An entropy bound for a polygonal well

(a) A particle in the plane has H = −∇² + N² (ħ²/2m = 1), where N = max[−3x, −2x − y, x, y − x]. Enclose its lowest energy E₀.
(b) As in (a), with N = max[−3x, −2x − y, 2x, y − x].
(c) As in (a), with N = max[−3x, −2x − y, 3x, y − x].

Bounds are rounded outwards (lower ones down, upper ones up). Percentage gaps come from the rounded numbers as printed.

(a) Cut the polygon N ≤ 1 into triangles from the origin. The polygon's sides are
  −3x = 1 from (−1/3, 2/3) to (−1/3, −1/3): area 1/6, |∇N|² = 9
  −2x − y = 1 from (−1/3, −1/3) to (1, −3): area 2/3, |∇N|² = 5
  x = 1 from (1, −3) to (1, 2): area 5/2, |∇N|² = 1
  y − x = 1 from (1, 2) to (−1/3, 2/3): area 2/3, |∇N|² = 2
So its area is A = 1/6 + 2/3 + 5/2 + 2/3 = 4, and |∇N|² has the mean μ = (3/2 + 10/3 + 5/2 + 4/3)/4 = 13/6.

The logarithmic Sobolev inequality and Gibbs's principle give βE₀ ≥ 2 + ln(πβ/Z) for every β > 0, where Z = ∫exp(−βN²) = A/β. The best β makes the right side 2. The logarithmic Sobolev bound is E₀ ≥ 2√(π/A) = 2√(π/4) = √π > 1.77.

The state exp(−aN²/2) has the energy μa + 1/a. The best width of the trial state gives E₀ ≤ 2√μ = 2√(13/6) = √78/3 < 2.95.

So 1.77 ≤ E₀ ≤ 2.95, a gap of 40% of the upper bound. A grid gives about 2.14 (uncertified).

(b) The polygon's sides are
  −3x = 1 from (−1/3, 2/3) to (−1/3, −1/3): area 1/6, |∇N|² = 9
  −2x − y = 1 from (−1/3, −1/3) to (1/2, −2): area 5/12, |∇N|² = 5
  2x = 1 from (1/2, −2) to (1/2, 3/2): area 7/8, |∇N|² = 4
  y − x = 1 from (1/2, 3/2) to (−1/3, 2/3): area 5/12, |∇N|² = 2
So its area is A = 1/6 + 5/12 + 7/8 + 5/12 = 15/8, and |∇N|² has the mean μ = (3/2 + 25/12 + 7/2 + 5/6)/(15/8) = 38/9.

The logarithmic Sobolev bound is E₀ ≥ 2√(π/A) = 2√(8π/15) = 4√30·√π/15 > 2.58.

The best width of the trial state gives E₀ ≤ 2√μ = 2√(38/9) = 2√38/3 < 4.11.

So 2.58 ≤ E₀ ≤ 4.11, a gap of 37% of the upper bound. A grid gives about 3.14 (uncertified).

(c) The polygon's sides are
  −3x = 1 from (−1/3, 2/3) to (−1/3, −1/3): area 1/6, |∇N|² = 9
  −2x − y = 1 from (−1/3, −1/3) to (1/3, −5/3): area 1/3, |∇N|² = 5
  3x = 1 from (1/3, −5/3) to (1/3, 4/3): area 1/2, |∇N|² = 9
  y − x = 1 from (1/3, 4/3) to (−1/3, 2/3): area 1/3, |∇N|² = 2
So its area is A = 1/6 + 1/3 + 1/2 + 1/3 = 4/3, and |∇N|² has the mean μ = (3/2 + 5/3 + 9/2 + 2/3)/(4/3) = 25/4.

The logarithmic Sobolev bound is E₀ ≥ 2√(π/A) = 2√(3π/4) = √3·√π > 3.06.

The best width of the trial state gives E₀ ≤ 2√μ = 2√(25/4) = 5.

So 3.06 ≤ E₀ ≤ 5.00, a gap of 39% of the upper bound. A grid gives about 3.79 (uncertified).